Local energies for the Bose–Hubbard model on two fused pentagons

The bonds ⟨ij⟩ are 1–2, 1–5, 1–8, 2–3, 3–4, 4–5, 5–6, 6–7, 7–8. N bosons have H = −Σ t(bᵢ†bⱼ + bⱼ†bᵢ) + Σ U nᵢ(nᵢ − 1)/2. Enclose the lowest eigenvalue E₀ for
  (a) N = 2; t = 2 on 2–3, 3–4, 6–7, 7–8 and 1 elsewhere; U = 20 on sites 3, 7 and 3 elsewhere
  (b) N = 2; t = 2; U = 3

Bounds are rounded outwards (lower ones down, upper ones up). Percentages come from the rounded numbers as printed.

(a) Use the symmetric wavefunction ψ of the N positions, labelled by the sites' occupations. A hop from a site with n bosons then carries a factor n. No off-diagonal element is positive, so by Perron–Frobenius some ground state is nonnegative and has every symmetry. Up to the site permutations (1 5)(2 4)(6 8) and (2 8)(3 7)(4 6), the amplitudes (with their weights) are ψ₁ on 20000000 (2), ψ₂ on 11000000 (8), ψ₃ on 10100000 (8), ψ₄ on 10010000 (8), ψ₅ on 10001000 (2), ψ₆ on 02000000 (4), ψ₇ on 01100000 (8), ψ₈ on 01010000 (4), ψ₉ on 01000100 (4), ψ₁₀ on 01000010 (8), ψ₁₁ on 01000001 (4), ψ₁₂ on 00200000 (2), ψ₁₃ on 00100010 (2). The weight w counts the configurations that share an amplitude, times N!/Π nᵢ!. H is symmetric for the squared norm Σ wψ², and ⟨H⟩ = Σ wψ(Hψ)/Σ wψ². On the amplitudes, H acts as
  (Hψ)₁ = 3ψ₁ − 4ψ₂ − 2ψ₅
  (Hψ)₂ = −ψ₁ − 2ψ₃ − ψ₄ − ψ₆ − ψ₁₁
  (Hψ)₃ = −2ψ₂ − ψ₃ − 2ψ₄ − ψ₇ − ψ₁₀
  (Hψ)₄ = −ψ₂ − 2ψ₃ − ψ₅ − ψ₈ − ψ₉
  (Hψ)₅ = −2ψ₁ − 4ψ₄
  (Hψ)₆ = −2ψ₂ + 3ψ₆ − 4ψ₇
  (Hψ)₇ = −ψ₃ − 2ψ₆ − 2ψ₈ − 2ψ₁₂
  (Hψ)₈ = −2ψ₄ − 4ψ₇
  (Hψ)₉ = −2ψ₄ − 4ψ₁₀
  (Hψ)₁₀ = −ψ₃ − 2ψ₉ − 2ψ₁₁ − 2ψ₁₃
  (Hψ)₁₁ = −2ψ₂ − 4ψ₁₀
  (Hψ)₁₂ = −8ψ₇ + 20ψ₁₂
  (Hψ)₁₃ = −8ψ₁₀
The row sums are −3, −6, −7, −6, −6, −3, −7, −6, −6, −7, −6, 12, −8, so E₀ ≥ −8 (Gershgorin).

For any positive ψ, the lowest level is a weighted average of the entry-by-entry ratios Hψ/ψ, as the overlap of ψ with that nonnegative ground state shows. So the least ratio is a lower bound (Barta), while ⟨H⟩ is an upper bound. ψ = (2, 3, 4, 4, 3, 2, 3, 3, 5, 5, 4, 1, 6) gives Hψ = (−12, −20, −26, −22, −20, −12, −16, −20, −28, −34, −26, −4, −40), with ratios of about −6, −6.67, −6.5, −5.5, −6.67, −6, −5.33, −6.67, −5.6, −6.8, −6.5, −4, −6.67. The least gives E₀ ≥ −34/5 = −6.8, and ⟨H⟩ = (−48 − 480 − 832 − 704 − 120 − 96 − 384 − 240 − 560 − 1360 − 416 − 8 − 480)/(8 + 72 + 128 + 128 + 18 + 16 + 72 + 36 + 100 + 200 + 64 + 2 + 72) = −1432/229 ≤ −6.2532.

ψ = (6, 8, 10, 9, 8, 5, 6, 7, 12, 15, 12, 2, 19) gives Hψ = (−30, −52, −65, −55, −48, −25, −38, −42, −78, −96, −76, −8, −120), with ratios of about −5, −6.5, −6.5, −6.11, −6, −5, −6.33, −6, −6.5, −6.4, −6.33, −4, −6.32. The least gives E₀ ≥ −13/2 = −6.5, and ⟨H⟩ = (−360 − 3328 − 5200 − 3960 − 768 − 500 − 1824 − 1176 − 3744 − 11520 − 3648 − 32 − 4560)/(72 + 512 + 800 + 648 + 128 + 100 + 288 + 196 + 576 + 1800 + 576 + 8 + 722) = −6770/1071 ≤ −6.3211.

Hence −6.5 ≤ E₀ ≤ −6.3211, a gap of 2.8% of the trial energy's depth below the best unsymmetrized configuration (at 0). Numerically (uncertified) E₀ ≈ −6.3348, so the lower bound has 92% of the slack.

(b) Now
  (Hψ)₁ = 3ψ₁ − 8ψ₂ − 4ψ₅
  (Hψ)₂ = −2ψ₁ − 2ψ₃ − 2ψ₄ − 2ψ₆ − 2ψ₁₁
  (Hψ)₃ = −2ψ₂ − 2ψ₃ − 2ψ₄ − 2ψ₇ − 2ψ₁₀
  (Hψ)₄ = −2ψ₂ − 2ψ₃ − 2ψ₅ − 2ψ₈ − 2ψ₉
  (Hψ)₅ = −4ψ₁ − 8ψ₄
  (Hψ)₆ = −4ψ₂ + 3ψ₆ − 4ψ₇
  (Hψ)₇ = −2ψ₃ − 2ψ₆ − 2ψ₈ − 2ψ₁₂
  (Hψ)₈ = −4ψ₄ − 4ψ₇
  (Hψ)₉ = −4ψ₄ − 4ψ₁₀
  (Hψ)₁₀ = −2ψ₃ − 2ψ₉ − 2ψ₁₁ − 2ψ₁₃
  (Hψ)₁₁ = −4ψ₂ − 4ψ₁₀
  (Hψ)₁₂ = −8ψ₇ + 3ψ₁₂
  (Hψ)₁₃ = −8ψ₁₀
The row sums are −9, −10, −10, −10, −12, −5, −8, −8, −8, −8, −8, −5, −8, so E₀ ≥ −12.

ψ = (4, 3, 3, 3, 4, 2, 2, 2, 2, 2, 2, 2, 2) gives Hψ = (−28, −28, −26, −28, −40, −14, −18, −20, −20, −18, −20, −10, −16), with ratios of about −7, −9.33, −8.67, −9.33, −10, −7, −9, −10, −10, −9, −10, −5, −8. The least gives E₀ ≥ −10, and ⟨H⟩ = (−224 − 672 − 624 − 672 − 320 − 112 − 288 − 160 − 160 − 288 − 160 − 40 − 64)/(32 + 72 + 72 + 72 + 32 + 16 + 32 + 16 + 16 + 32 + 16 + 8 + 8) = −473/53 ≤ −8.9245.

ψ = (16, 14, 13, 15, 20, 8, 8, 10, 11, 10, 11, 6, 9) gives Hψ = (−144, −126, −120, −136, −184, −64, −74, −92, −100, −88, −96, −46, −80), with ratios of about −9, −9, −9.23, −9.07, −9.2, −8, −9.25, −9.2, −9.09, −8.8, −8.73, −7.67, −8.89. The least gives E₀ ≥ −37/4 = −9.25, and ⟨H⟩ = (−4608 − 14112 − 12480 − 16320 − 7360 − 2048 − 4736 − 3680 − 4400 − 7040 − 4224 − 552 − 1440)/(512 + 1568 + 1352 + 1800 + 800 + 256 + 512 + 400 + 484 + 800 + 484 + 72 + 162) ≤ −9.0197.

Hence −9.25 ≤ E₀ ≤ −9.0197, a gap of 2.6% of the trial energy's depth below the best unsymmetrized configuration (at 0). Numerically E₀ ≈ −9.0273, so the lower bound has 97% of the slack.